Rydberg blockade on an 11-site fragment of the face-centred cubic lattice, at detuning Δ = 4

Among 11 atoms, the blockaded pairs are 1–3, 1–5, 1–7, 2–4, 2–6, 2–8, 3–5, 3–7, 4–6, 4–8, 5–7, 5–9, 5–11, 6–8, 6–10, 6–11, 9–11, 10–11. No such pair may be doubly excited. In units of half the Rabi frequency, H = −Σ σˣᵢ − Δk on the allowed configurations, where k counts excited atoms and Δ = 4. Bound the lowest energy E₀.

Bounds, including those on Hψ/ψ, ⟨k⟩ and the cliques' levels, are rounded outwards (lower ones down, upper ones up). Widths come from the printed bounds.

Keeping the blockade only inside the cliques {1,3,5,7}, {2,4,6,8}, {9}, {10,11} enlarges the space, which can only lower the energy. Each clique is then a superatom whose drive grows as √size, with lowest level −(4 + √(16 + 4×4))/2 > −4.829, −(4 + √(16 + 4×2))/2 > −4.45 and −(4 + √(16 + 4×1))/2 > −4.237, so E₀ ≥ −2×4.829 − 4.45 − 4.237 = −18.345.

Off-diagonal elements are ≤ 0, so E₀ ≥ min Hψ/ψ for any ψ > 0 (Barta). The N(k) configurations with k excitations leave at most F(k) atoms free to be excited. Take ψ = 1.55ᵏ. Then Hψ/ψ (last column) is lowest for an excited set that leaves the most free:
k | N | such a set | its free atoms | F | −k/1.55 − 4k − 1.55F ≥
0 | 1 | {} | {1…11} | 11 | −17.05
1 | 11 | {9} | {1,2,3,4,6,7,8,10} | 8 | −17.05
2 | 37 | {9,10} | {1,2,3,4,7,8} | 6 | −18.6
3 | 39 | {1,9,10} | {2,4,8} | 3 | −18.59
4 | 9 | {1,2,9,10} | {} | 0 | −18.59
So this ψ gives E₀ ≥ −18.60. From above, ψ = 3.9ᵏ weights the rows by N×15.21ᵏ ≈ 1, 167, 8560, 137,231, 481,681. The unrounded weights give ⟨k⟩ ≥ 3.753, so E₀ ≤ −(4 + 2/3.9)⟨k⟩ ≤ −16.93.

Now let ψ be any function of k. Barta gives E₀ ≥ −18.58 if every ratio r(k) = ψ(k+1)/ψ(k) has F(k)r(k) ≤ 18.58 − 4k − k/r(k−1). Rounding each down:
  r(0) = 18.58/11 → 1.689
  r(1) = (18.58 − 4 − 1/1.689)/8 → 1.748
  r(2) = (18.58 − 8 − 2/1.748)/6 → 1.572
  r(3) = (18.58 − 12 − 3/1.572)/3 → 1.557
and finally 18.58 − 16 − 4/1.557 ≈ 0.011 ≥ 0. This is a tridiagonal eigenproblem with squared off-diagonals (k+1)F(k) = 11, 16, 18, 12. Rayleigh's upper bound replaces F(k) by its mean (k+1)N(k+1)/N(k), giving 11, 2²×37/11 ≈ 13.5, 3²×39/37 ≈ 9.49, 4²×9/39 ≈ 3.69.

Or each excited atom brings its own factor:
atoms | neighbours | factor | true occupation ≈
9, 10 | 9: {5,11} | 3.94 | 0.95
1, 2, 3, 4, 7, 8 | 1: {3,5,7} | 1.55 | 0.29
11 | 11: {5,6,9,10} | 0.22 | 0.0002
5, 6 | 5: {1,3,7,9,11} | 0.2 | 0.0003
Of the 97 configurations, none is worse than the first of these three:
  {5,6} excited, none free: −8 − 2/0.2 ≥ −18.000
  {6,9} excited, {1,3,7} free: −8 − 1/0.2 − 1/3.94 − 3×1.55 ≥ −17.904
  {1,6,9} excited, none free: −12 − 1/1.55 − 1/0.2 − 1/3.94 ≥ −17.899
So E₀ ≥ −18.000, against −18.60 with one factor.

Barta's and Rayleigh's bounds, each optimized separately, with parameters counted after symmetry and widths relative to the 1.766997 that driving provably gains below −16:
  ψ(k), from the two tridiagonal eigenvalues (4 parameters): [−18.5730, −16.9780], 90%
  a factor per excited atom (4 parameters): [−17.7993, −17.7669], 1.8%
  × a function of k (7 parameters): [−17.7738, −17.7669], 0.39%
  × a factor per free atom (9 parameters): [−17.767097, −17.766997], 0.0057%
  × second-neighbour pair factors (12 parameters): [−17.767003, −17.766997], <0.001%
  eigenvector (all 97 configurations): [−17.766998, −17.766997]

Eigenvectors also give E₀ ≥ −16.8595 at Δ = 3.75 and −18.6827 at 4.25. By concavity in Δ, the ground state's ⟨k⟩ lies between 4(17.766997 − 16.8595) = 3.629988 and 4(18.6827 − 17.766997) = 3.662812. So a measurement finds one of the 9 maximum independent sets with probability ≥ ⟨k⟩ − 3 ≥ 0.629988 (numerically 0.69).